Five electrons on a sphere

Five electrons move on a continuous sphere of radius R = 0.5 bohr. In units of R and ħ²/mR², and with angular momenta l, H = Σ½lᵢ² + ΣV over ten pairs, with V = 0.5/r along the chord r. E is the lowest level of symmetry ⁶D°.

Bounds are rounded outwards (lower ones down, upper ones up). Gaps come from the printed numbers.

Shells l = 0, 1, 2, 3, … have energies 0, 1, 3, 6, … This symmetry first occurs in the configuration sp³d, and has 1, 2, 3, 1, 5, 2, 8, … multiplets at kinetic energies 6, 10, 11, 13, 14, 15, 16, … So r ≤ 2 gives E ≥ 6 + 10 × 0.25 = 8.5.

In Legendre polynomials 1/r = ΣPₖ and r = 4/3 − (4/5)P₁ − (4/21)P₂ − (4/45)P₃ − … By exchange symmetry and angular momentum J, that state and the first of some other symmetries have these numbers of pairs.
pair | J | ⟨1/r⟩ = ⟨P₀⟩ + ⟨P₁⟩ + … | ⟨r⟩ | ⁶D° | ⁴G° | ⁴Dᵉ | ⁴Fᵉ
s², symmetric | 0 | 1 | 4/3 | 0 | 0 | 1 | 1
sp, antisymmetric | 1 | 1 − 1/3 = 2/3 | 8/5 | 3 | 5/2 | 3 | 3
sp, symmetric | 1 | 1 + 1/3 = 4/3 | 16/15 | 0 | 1/2 | 1 | 1
sd, antisymmetric | 2 | 1 + 0 − 1/5 = 4/5 | 48/35 | 1 | 1 | 3/2 | 3/2
sd, symmetric | 2 | 1 + 0 + 1/5 = 6/5 | 136/105 | 0 | 0 | 1/2 | 1/2
p², antisymmetric | 1 | 1 + 0 − 1/5 = 4/5 | 48/35 | 3 | 3/2 | 1 | 1
p², symmetric | 2 | 1 + 0 + 1/25 = 26/25 | 232/175 | 0 | 3/2 | 0 | 0
pd, antisymmetric | 1 | 1 − 1/15 + 1/5 − 9/35 = 92/105 | 48/35 | 3/5 | 0 | 9/10 | 0
pd, antisymmetric | 2 | 1 + 1/5 − 1/5 − 3/35 = 32/35 | 128/105 | 1 | 2/3 | 1/6 | 2/3
pd, antisymmetric | 3 | 1 − 2/5 + 2/35 − 3/245 = 158/245 | 1208/735 | 7/5 | 11/6 | 14/15 | 4/3
pd, symmetric | 3 | 1 + 2/5 + 2/35 + 3/245 = 72/49 | 736/735 | 0 | 1/2 | 0 | 0
For ⁶D°, first order is 6 + 0.5 × (2.0000 + 0.8000 + 2.4000 + 0.5257 + 0.9143 + 0.9029), so E ≤ 9.772. Bazley's V ≥ Π(ΠV⁻¹Π)⁻¹Π, with Π projecting on this configuration, puts 1/⟨r⟩ for ⟨1/r⟩, giving 6 + 0.5 × (1.8750 + 0.7292 + 2.1875 + 0.4375 + 0.8203 + 0.8518) ≈ 9.451. The untouched levels start at 10, so E ≥ 9.450.

Projecting V + c on all products under a kinetic cut leaves the others above cut − 10c. For example 1/(V + 2) ≈ 0.409 − 0.0604P₁ − 0.0446P₂ − 0.0346P₃ − … Against Rayleigh–Ritz there, relative to the Coulomb shift 3.75:
cut | multiplets | c | lower | upper | gap | time
13 | 6 | 0.3 | 9.696 | 9.757 | 1.6% | 0.095 s
16 | 14 | 0.6 | 9.714 | 9.757 | 1.1% | 0.18 s
20 | 41 | 1 | 9.735 | 9.754 | 0.51% | 0.46 s
25 | 95 | 1.5 | 9.7426 | 9.7525 | 0.26% | 1.2 s
30 | 206 | 2 | 9.7455 | 9.7522 | 0.18% | 3.8 s
At the last cut c = 0 would give 9.7354. Altogether 9.7455 ≤ E ≤ 9.7522. In the trial state's main configurations, the projected (and trial) state has weight 0.997 (0.997) in sp³d, 0.001 (0.002) in spd³ and 0.001 (0.001) in sp²df, and its pairs average P₁ ≈ −0.149 (−0.149), P₂ ≈ −0.084 (−0.084) and P₃ ≈ −0.024 (−0.024).

The same method encloses those other symmetries' lowest levels.
symmetry | first in | first order | lowest level | against E
⁴G° | sp³d | 6 + 0.5 × (1.6667 + 0.6667 + 0.8000 + 1.2000 + 1.5600 + 0.6095 + 1.1823 + 0.7347) ≈ 10.210 | [10.018, 10.112] | 0.2658 to 0.3665 above
⁴Dᵉ | s²p²d | 5 + 0.5 × (1.0000 + 2.0000 + 1.3333 + 1.2000 + 0.6000 + 0.8000 + 0.7886 + 0.1524 + 0.6019) ≈ 9.238 | [9.03, 9.15] | 0.5955 to 0.7222 below
⁴Fᵉ | s²p²d | 5 + 0.5 × (1.0000 + 2.0000 + 1.3333 + 1.2000 + 0.6000 + 0.8000 + 0.6095 + 0.8599) ≈ 9.201 | [9.01, 9.12] | 0.6255 to 0.7422 below